Freezing one spin at a time: a lower bound for a C₁₂H₁₂ hydrocarbon with one pentagon in the Hubbard model

The molecule is C₁₂H₁₂, with the SMILES C=CC(=C)C=C1C(=C)C=CC1=C. Its 12 carbons, numbered in that order, have one π orbital each, and the 12 bonds are 1–2–3–4, 5–6–7–8, 9–10–11–12, 3–5, 6–11 and 7–9. The Hamiltonian is H = −t Σ hᵢⱼ + U Σ nᵢ↑nᵢ↓, where hᵢⱼ = Σσ (c†ᵢσ cⱼσ + h.c.) hops along a bond. Here t = 1 and U = 3, so energies are in units of t.

We bound E₀, the lowest energy of this finite lattice model with 12 π electrons, from below using only 12×12 matrices.

Bounds are rounded outwards (lower ones down, upper ones up), unless marked “about”. Gaps and percentages come from the printed numbers.

The Hückel levels are −2.33807, −1.84051, −1.24698, −1, −0.65476, −0.29706, 0.38265, 0.44504, 0.81949, 1.74577, 1.80194 and 2.18250, so 12 free electrons close a shell below a gap of 0.67971. Minimizing the one-body part and the interaction separately gives about −14.75. From above, the best determinant found, which breaks spin symmetry with |n↑ − n↓| up to 0.81, gives −6.669 and a Lanczos vector of spin 0 over 853,776 determinants gives E₀ ≤ −8.071, a correlation energy of 1.402.

Every multiplet has a state with six electrons of each spin. Write H = H↑ + H↓, where H↑ has the up spins' one-body terms and half of the interaction. The down electrons don't move in H↑ (a Falicov–Kimball model), so its minimum is found by freezing them on six atoms, raising those by 1.5, and filling the lowest six levels. H↓ has the same minimum. There are 924 patterns, in 508 symmetry classes, and all were bounded in interval arithmetic in 0.04 s. These are the lowest eight and the highest two. A bond is cut if just one of its ends holds a frozen electron.

frozen on | equivalent patterns | bonds cut | moving electrons there | energy ≥
{2, 4, 5, 8, 9, 11} | 2 | 11 | 1.30 | −4.3929
{1, 3, 6, 8, 9, 12} | 2 | 11 | 1.31 | −4.3715
{1, 3, 6, 8, 9, 11} | 2 | 11 | 1.30 | −4.3429
{2, 4, 5, 7, 9, 11} | 2 | 11 | 1.31 | −4.3202
{1, 4, 5, 8, 9, 11} | 2 | 10 | 1.37 | −4.2927
{1, 3, 5, 8, 9, 11} | 2 | 10 | 1.36 | −4.2812
{2, 3, 6, 8, 9, 12} | 2 | 10 | 1.38 | −4.2753
{2, 4, 6, 8, 9, 11} | 2 | 10 | 1.38 | −4.2494
{5, 6, 7, 8, 9, 10} | 2 | 3 | 2.08 | −3.3570
{1, 2, 3, 4, 9, 10} | 1 | 3 | 2.21 | −3.3558

With {2, 4, 5, 8, 9, 11} frozen, the filled levels are −1.855, −1.240, −0.761, −0.432, −0.270 and 0.166, and the next is 1.590. No pattern cuts more than its 11 bonds. Before rounding, the filled levels add up to the table's first energy, so E₀ ≥ 2×(−4.3929) = −8.7858. That closes 89% of the distance from −14.75 to the upper bound and leaves 51% of the correlation energy.

Nothing yet makes the frozen and the moving electrons share one density, as the two spins do at Sᶻ = 0 in any multiplet. Adding Σ wᵢ(nᵢ↑ − nᵢ↓) to H↑ and subtracting it from H↓ leaves H unchanged, and keeps the halves mirror images. A moving electron now pays wᵢ and a frozen one −wᵢ. The table gives mean densities per spin and atom for the pattern above, each rounded on its own, and tuned values of w, with w₁ = 0.

equivalent atoms | frozen | moving | trial state | w
1 | 0 | 0.83 | 0.50 | 0
2 | 1 | 0.23 | 0.50 | 0.01
3 | 0 | 0.73 | 0.50 | 0
4 | 1 | 0.13 | 0.50 | 0.01
5 | 1 | 0.22 | 0.50 | 0
6 | 0 | 0.76 | 0.50 | 0.03
7, 11 | 1/2 | 0.51 | 0.50 | 0.19
8, 12 | 1/2 | 0.52 | 0.50 | 0.15
9, 10 | 1/2 | 0.52 | 0.50 | 0.28

lowest patterns now | bonds cut | filled levels' sum ≥ | Σw over the pattern | energy ≥
{2, 4, 5, 8, 9, 11} | 11 | −3.7290 | 0.64 | −4.3690
{1, 3, 6, 8, 9, 11} | 11 | −3.7124 | 0.65 | −4.3624
{2, 4, 5, 7, 9, 11} | 11 | −3.6800 | 0.68 | −4.3600
{1, 3, 6, 8, 9, 12} | 11 | −3.7274 | 0.61 | −4.3374
{2, 7, 8, 9, 10, 12} | 5 | −3.2699 | 1.06 | −4.3299
{1, 3, 8, 9, 10, 12} | 8 | −3.4648 | 0.86 | −4.3248

So E₀ ≥ 2×(−4.3690) = −8.7380, and the gap shrinks by 7%, to 48% of the correlation energy. For other U and electron numbers N the same steps give:

U | N | a lowest pattern at w = 0 | bonds cut | E₀ ≥ | with tuned w | E₀ ≤ (determinant)
−4 | 12 | {1, 3, 6, 8, 9, 11} | 11 | −31.625 | −31.580 | −29.262
0.5 | 12 | {2, 4, 5, 8, 9, 11} | 11 | −13.367 | −13.360 | −13.253
2 | 12 | {2, 4, 5, 8, 9, 11} | 11 | −10.258 | −10.216 | −8.840
4 | 12 | {2, 4, 5, 8, 9, 11} | 11 | −7.625 | −7.578 | −5.228
8 | 12 | {2, 4, 5, 8, 9, 11} | 11 | −4.805 | −4.795 | −2.717
16 | 12 | {2, 4, 5, 8, 9, 11} | 11 | −2.642 | −2.641 | −1.370
3 | 10 | {2, 4, 5, 8, 12} | 7 | −10.912 | −10.027 | −8.217
3 | 14 | {2, 3, 4, 5, 6, 7, 11} | 5 | −4.599 | −4.123 | −2.493